A quadrilateral in the magnetic field B = 2

The vertices are (0, 0), (3, 1), (4, 3) and (0, 4). Bound the lowest eigenvalue λ₁ of the continuum (−i∇ − A)², with curl A = B and hard walls.

Bounds, including that on |A|, are rounded outwards (lower ones down, upper ones up). Percentages come from the printed bounds.

The flux is 2×10.5/2π = 3.34 quanta. Take A = B(0.1x − 0.5y + 1.1, 0.5x − 0.1y − 0.5).

corner | A/B | squared
(0, 0) | (1.1, −0.5) | 1.46
(3, 1) | (0.9, 0.9) | 1.62
(4, 3) | (0, 1.2) | 1.44
(0, 4) | (−0.9, −0.9) | 1.62

So |A| ≤ 1.28B, and by the triangle inequality no √λₙ moves faster than 1.28 per unit of B. If the bound so carried for level n exceeds Ritz value n − 1, Lehmann–Goerisch restores tight lower bounds below n. Each step thus spends at least one level. At B = 0, where Lehmann–Goerisch starts the chain from Liu's bound on a higher level, 1.9853 ≤ λ₁ ≤ 1.9854. Each row carries one bound to the next field, checks it against the Ritz value below it, and encloses λ₁ there.

at the old B | new B | carried bound | Ritz | λ₁
λ₂₈ ≥ 40.76 | 0.02 | (√40.76 − 0.0256)² ≥ 40.43 | λ₂₇ ≤ 38.74 | 1.985 to 1.986
λ₂₅ ≥ 36.93 | 0.04 | (√36.93 − 0.0256)² ≥ 36.61 | λ₂₄ ≤ 36.12 | 1.985 to 1.986
λ₂₄ ≥ 35.74 | 0.1 | (√35.74 − 0.0768)² ≥ 34.82 | λ₂₃ ≤ 34.29 | 1.986 to 1.987
λ₂₃ ≥ 33.96 | 0.16 | (√33.96 − 0.0768)² ≥ 33.07 | λ₂₂ ≤ 32.47 | 1.989 to 1.990
λ₂₂ ≥ 32.28 | 0.22 | (√32.28 − 0.0768)² ≥ 31.41 | λ₂₁ ≤ 30.97 | 1.993 to 1.994
λ₂₁ ≥ 30.82 | 0.26 | (√30.82 − 0.0512)² ≥ 30.25 | λ₂₀ ≤ 29.74 | 1.996 to 1.997
λ₁₉ ≥ 29.01 | 0.32 | (√29.01 − 0.0768)² ≥ 28.18 | λ₁₈ ≤ 27.77 | 2.001 to 2.002
λ₁₈ ≥ 27.66 | 0.4 | (√27.66 − 0.1024)² ≥ 26.59 | λ₁₇ ≤ 26.40 | 2.010 to 2.011
λ₁₇ ≥ 26.27 | 0.56 | (√26.27 − 0.2048)² ≥ 24.21 | λ₁₆ ≤ 24.05 | 2.034 to 2.035
λ₁₆ ≥ 23.94 | 0.64 | (√23.94 − 0.1024)² ≥ 22.94 | λ₁₅ ≤ 22.79 | 2.050 to 2.051
λ₁₅ ≥ 22.63 | 0.68 | (√22.63 − 0.0512)² ≥ 22.14 | λ₁₄ ≤ 22.06 | 2.058 to 2.059
λ₁₄ ≥ 21.92 | 0.74 | (√21.92 − 0.0768)² ≥ 21.20 | λ₁₃ ≤ 20.98 | 2.071 to 2.072
λ₁₃ ≥ 20.93 | 0.9 | (√20.93 − 0.2048)² ≥ 19.09 | λ₁₂ ≤ 19.02 | 2.112 to 2.113
λ₁₂ ≥ 18.88 | 1.04 | (√18.88 − 0.1792)² ≥ 17.35 | λ₁₁ ≤ 17.19 | 2.154 to 2.155
λ₁₁ ≥ 17.16 | 1.08 | (√17.16 − 0.0512)² ≥ 16.73 | λ₁₀ ≤ 16.49 | 2.167 to 2.168
λ₁₀ ≥ 16.45 | 1.22 | (√16.45 − 0.1792)² ≥ 15.02 | λ₉ ≤ 14.91 | 2.217 to 2.218
λ₉ ≥ 14.88 | 1.36 | (√14.88 − 0.1792)² ≥ 13.52 | λ₈ ≤ 13.35 | 2.272 to 2.273
λ₈ ≥ 13.34 | 1.52 | (√13.34 − 0.2048)² ≥ 11.88 | λ₇ ≤ 11.71 | 2.341 to 2.342
λ₇ ≥ 11.69 | 1.62 | (√11.69 − 0.128)² ≥ 10.83 | λ₆ ≤ 10.70 | 2.388 to 2.389
λ₆ ≥ 10.68 | 1.88 | (√10.68 − 0.3328)² ≥ 8.615 | λ₅ ≤ 8.554 | 2.523 to 2.524
λ₅ ≥ 8.549 | 1.98 | (√8.549 − 0.128)² ≥ 7.816 | λ₄ ≤ 7.718 | 2.579 to 2.580
λ₄ ≥ 7.710 | 2 | (√7.710 − 0.0256)² ≥ 7.568 | λ₃ ≤ 5.712 | 2.59053 to 2.59056

After 22 steps with 616 quintic functions (8.1 s), 2.59053 ≤ λ₁ ≤ 2.59056, a width of 0.0050% of the magnetic shift, which is about 2.59056 − 1.9853 = 0.60526. Also 3.893 ≤ λ₂ ≤ 3.894 and 5.711 ≤ λ₃ ≤ 5.712. The Landau bound λ₁ ≥ B reaches 77% of λ₁, and the diamagnetic bound, which is the field-free 1.9853, reaches 77%. Uncertified, the field-free state has the position covariance C ≈ [0.377, 0.017; 0.017, 0.300], so its shift B² det C/tr C ≈ 0.667 in the best linear gauge is 1.10 times the true one.